Bounds on the strength of the ¹A₁ → ¹B₁ line of diazirine

Diazirine, CH₂N₂, has the SMILES C1N=N1, whose order numbers its heavy atoms. The conformer taken has these (x, y, z) in Å and their images under x → −x and y → −y: C1 (0, 0, 0.32), N2 (0, −0.61, −1.03), H on C1 (−0.93, 0, 0.87). Ĥ is the Coulomb Hamiltonian of 16 electrons (6 more are frozen) in 11 orbitals: 3a₁² 4a₁² 2b₂² 1b₁² 5a₁² 6a₁² 2b₁² 3b₂² of Hartree–Fock (RHF) in cc-pVDZ, and the lowest 3 of the 6 virtual combinations closest to the STO-3G space. Its rounded integrals define a finite-basis problem, not the continuum one. Energies are in mEh, with totals counted from E(RHF) = −147.847 Eh. The Fock levels are 3a₁ −1476, 4a₁ −922 (43% on C1), 2b₂ −845, 1b₁ −683 (42% on C1), 5a₁ −661, 6a₁ −579, 2b₁ −488, 3b₂ −405 (42% on C1), 1a₂ 192, 4b₂ 376 (44% on C1) and 7a₁ 537 (58% on C1). Percentages are uncertified weights of orbitals on atoms and, below, of vectors in excitations i → a of the RHF determinant (only the largest are listed). The active orbitals are then relaxed to minimize the mean energy of the two states below (CASSCF), and keep their names.

ψ₀ is the lowest of 2361 ¹A₁ states and ψ₁ the lowest of 2234 ¹B₁ states (in C₂v), ω above it. Bound T = |⟨ψ₁|Σx|ψ₀⟩|, with the sum over electrons, in bohr, and this component's oscillator strength f = ⅔ωT² (ω in Eh), given sharp floors under the next level of each symmetry. The trial pairs φ₀, φ₁ start from the determinant with RHF's occupations and its best combination of single excitations (rank 0/1), and are improved by configuration interaction up to the given excitation ranks. Bounds are rounded outwards. Widths are taken from the printed bounds; other table entries, intermediate steps and diagnostics use unrounded values.

As an exception, the bounds on f come from the printed ones on T and ω. The sines s₀ and s₁ and the margin e are rounded up.

ψ₁ is 90% 3b₂ → 1a₂. The second levels, rounded down and proved by untimed Cholesky factorizations, are β = 294 for ¹A₁ (84% 3b₂² → 1a₂²) and 358 for ¹B₁ (37% 2b₂ → 1a₂). Filling the highest eigenvalues of x in these orbitals, 1.2, 0.76, 0.73, 0, 0, 0, 0 and 0, with 16 electrons gives ‖Σx‖ ≤ 5.4.

A trial state with mean energy E and spread σ is within an angle tan θ ≤ σ/(β − E) of its target; call the resulting sines s₀ and s₁. Let t = |⟨φ₁|Σx|φ₀⟩|, and let Δ_j = √(‖Σx φ_j‖² − t²) be the size of whatever else the operator makes of φ_j. Splitting each ψ along and across its φ, Cauchy–Schwarz puts T within e = s₁Δ₀ + s₀Δ₁ + s₀s₁‖Σx‖ of t cos θ₀ cos θ₁.

At rank 4/5, tan θ₀ ≤ 18.36/(294 + 113.66) and tan θ₁ ≤ 8.944/(358 − 52.52), so s₀ = 0.0450 and s₁ = 0.0293. There t = 0.2109, Δ₀ = 0.959 (89% 2b₂ → 1a₂) and Δ₁ = 0.764 (79% 2b₂ 3b₂ → 1a₂² and 7.4% 3b₂² → 1a₂²). So e = 0.0293×0.959 + 0.0450×0.764 + 0.0450×0.0293×5.4 ≈ 0.0696, and T lies between 0.9986×0.2109 − e and 0.2109 + e, in [0.14, 0.29]. Temple's corrections σ²/(β − E) are 0.827 and 0.262, which put ω in [165.9, 167.1] about E₁ − E₀ = 166.18.
trial pair | dimensions | ms | t | Δ₀ | Δ₁ | s₀ | s₁ | T | ω | f
rank 0/1 | 1/4 | 0.3 | 0.2075 | 1.01 | 0.744 | 0.815 | 0.888 | [0, 5.7] | [−575, 731] | ≤ 16
rank 2/3 | 95/424 | 9 | 0.2086 | 0.965 | 0.761 | 0.295 | 0.302 | [0, 1.3] | [133, 203] | [0, 0.23]
rank 3/4 | 445/1202 | 160 | 0.2111 | 0.961 | 0.764 | 0.266 | 0.103 | [0, 0.67] | [158, 192] | [0, 0.058]
rank 4/5 | 1277/1946 | 830 | 0.2109 | 0.959 | 0.764 | 0.0450 | 0.0293 | [0.14, 0.29] | [165.9, 167.1] | [0.0021, 0.0094]
rank 5/6 | 2033/2234 | 1800 | 0.2110 | 0.959 | 0.764 | 0.0365 | <10⁻⁷ | [0.182, 0.239] | [166.19, 166.74] | [0.0036, 0.0064]

At rank 4/5, 49% of e comes from the lower state's angle alone; the upper state is 305 below its β, and the lower one 408. At rank 5/6, where one trial state is all but exact, T's interval, of first order in the errors, is 27% of its middle wide, while ω's, of second order, is 0.33%. This space has no diffuse or outer correlating orbitals, so the real line can lie far from the model's. The starting pair gives f = 0.00453, inside the enclosure.